Going beyond T2′ by ruling out fractions of an electron: PS⁻ at 3.85 Å (triplet), in 6-31G

PS⁻, with its nuclei 3.85 Å apart along z. We keep 12 electrons in 16 localized ROHF/6-31G orbitals of the triplet, and freeze 20 core electrons. They are 5 filled, 2 half filled, 1 empty valence and 8 outer.

H is the Hamiltonian in these orbitals, defined by its integrals rounded to doubles, and E₀ is its lowest triplet energy, in this finite basis and not the continuum. Energies are in millihartree, measured from the Hartree–Fock energy, rounded to −738.09880 hartree. Hartree–Fock means the solution that our iterations reach, which need not be the lowest. Bounds are proved, rounding errors included, and other numbers are only computed. The bounds are rounded outwards, and the windows between them come from the printed numbers, as do percentages. A solve can stop short of its optimum, usually by under 0.1 millihartree, so two solves of the same program can differ slightly.

A lower bound L comes from a semidefinite program that writes H − L as a sum of squares, plus terms that vanish at this electron number and spin. The P, Q and G conditions supply the squares O†O in which O is a sum of terms a_p a_q (P), of terms a†_p a†_q (Q), or of terms a†_p a_q and a constant (G). The T2′ condition supplies (C + u)†(C + u) + (C + v)(C + v)†, whose three-body parts cancel. Here C is a sum of cubic terms a†_p a_q a_r, and u and v are sums of single annihilators. We take the state with S_z = S, and use the terms of T2′ that change S_z by ½. The dual program minimizes the energy over one- and two-electron density matrices that give the vanishing terms a zero mean and no allowed square a negative one. No real state need have these relaxed density matrices.

An upper bound comes from a trial state, for which we try two or more choices of orbitals and starting point, suggested by a rough solve with T2′, and keep the most promising. Apart from the bound, we compute the state's second-order perturbation correction, from a random sample of its terms if there are too many to sum. After the rough solve, each solve starts near the trial state's density matrices or from an earlier solution, so a relaxed value that hardly affects the lower bound can stay too close to the trial state's.

A selected-CI trial state of about 200,000 determinants in atom-centred orbitals gives E₀ ≤ −143.7, and second-order perturbation theory would lower its energy by 0.02. P, Q and G give E₀ ≥ −186.3, so the window between the bounds is 42.6 wide. Adding T2′ gives E₀ ≥ −157.7, a window of 14.0. The rest of T2′, and the T1 condition, whose C is a sum of terms a_p a_q a_r, would together add 3.5.

To see what the relaxed density matrices of T2′ still get wrong, we recombine the orbitals into orthonormal ones that each lie on one atom. An arrow gives the neighbour that a hybrid points to. Outer orbitals lie beyond the valence shells.
number | orbital | occupation in the trial state | relaxed
1 | s(P) | 1.98 | 1.98
2 | p(P→S) | 1.04 | 1.09
3 | p(S→P) | 0.95 | 1.25
4 | s(S) | 1.98 | 1.98
5 | px(S) | 1.97 | 1.70
6 | py(S) | 1.97 | 1.70
7 | px(P) | 1.00 | 1.11
8 | py(P) | 1.00 | 1.11
9–12 | outer(P) | 0.03 | 0.04
13–16 | outer(S) | 0.06 | 0.06

The number N_A of electrons in any set A of these orbitals has integer eigenvalues, so (N_A − k)(N_A − k − 1) ≥ 0 for every integer k. If N_A has the mean k + f, with 0 ≤ f < 1, this says that its variance is at least f(1 − f). That is a condition on the two-electron density matrix, but P, Q, G and T2′ don't always imply it. Where it fails, we let X be the sum of the most violated of these operators, and bound H − μX, which lies below H for μ ≥ 0. The bound is concave in μ, and its slope is minus the relaxed mean of X. So the first slope limits the gain, and the best μ is where that mean changes sign. We round the largest possible gains up.

Each of up to four rounds tests one or more sets that hold all the orbitals of an atom or a fragment. Later rounds skip those that were far from violated, but always keep the tightest. Each round also runs a local search over all sets from 300 random starts, but we list and use the set that this finds only if it is violated by at least 0.01, and by 15% more than the others. We start at the μ whose largest possible gain is about 45% of the distance from the bound to the trial energy with its second-order correction, and choose up to five more from the results so far and the distance that is left.

Round 1.
set | mean and variance in the trial state | relaxed | relaxed variance − f(1 − f)
A1 = {1, 2, 7–12}, on P | 5.059, 0.075 | 5.318, 0.041 | 0.041 − 0.318·0.682 = −0.176
Take X = (N_A1 − 5)(N_A1 − 6), whose relaxed mean is −0.176.
μ | largest possible gain | E₀ ≥ | gain | relaxed mean of N_A1 | of X
36 | 6.4 | −152.1 | 5.6 | 5.25 | −0.131
72 | 12.7 | −149.0 | 8.7 | 5.13 | −0.029
95 | 16.8 | −149.1 | 8.6 | 5.08 | 0.028
81 | 14.3 | −148.9 | 8.8 | 5.11 | −0.001
We keep μ = 81, which leaves a window of 5.2.

Round 2, keeping what we have subtracted so far.
set | mean and variance in the trial state | relaxed | relaxed variance − f(1 − f)
A1 | 5.059, 0.075 | 5.108, 0.096 | 0.096 − 0.108·0.892 = 0.000
A2 = {5–8, 11, 14, 15}, found by a search | 5.994, 0.022 | 5.686, 0.182 | 0.182 − 0.686·0.314 = −0.033
Take X = (N_A2 − 5)(N_A2 − 6), whose relaxed mean is −0.033.
μ | largest possible gain | E₀ ≥ | gain | relaxed mean of N_A2 | of X
69 | 2.3 | −266.9 | −118.0 | 4.07 | 10.223
57 | 1.9 | −214.2 | −65.3 | 5.27 | 2.826
34 | 1.2 | −162.8 | −13.9 | 5.06 | 1.513
24 | 0.8 | −152.2 | −3.3 | 5.33 | 0.570
17 | 0.6 | −149.9 | −1.0 | 5.59 | 0.194
10 | 0.4 | −149.0 | −0.1 | 5.69 | 0.062
No try gains enough to keep, so we stop.
The best μ is smaller than any of these, and could gain at most 0.4.

So the best try gives −148.9 ≤ E₀ ≤ −143.7, and these inequalities have closed 63% of the window that T2′ left.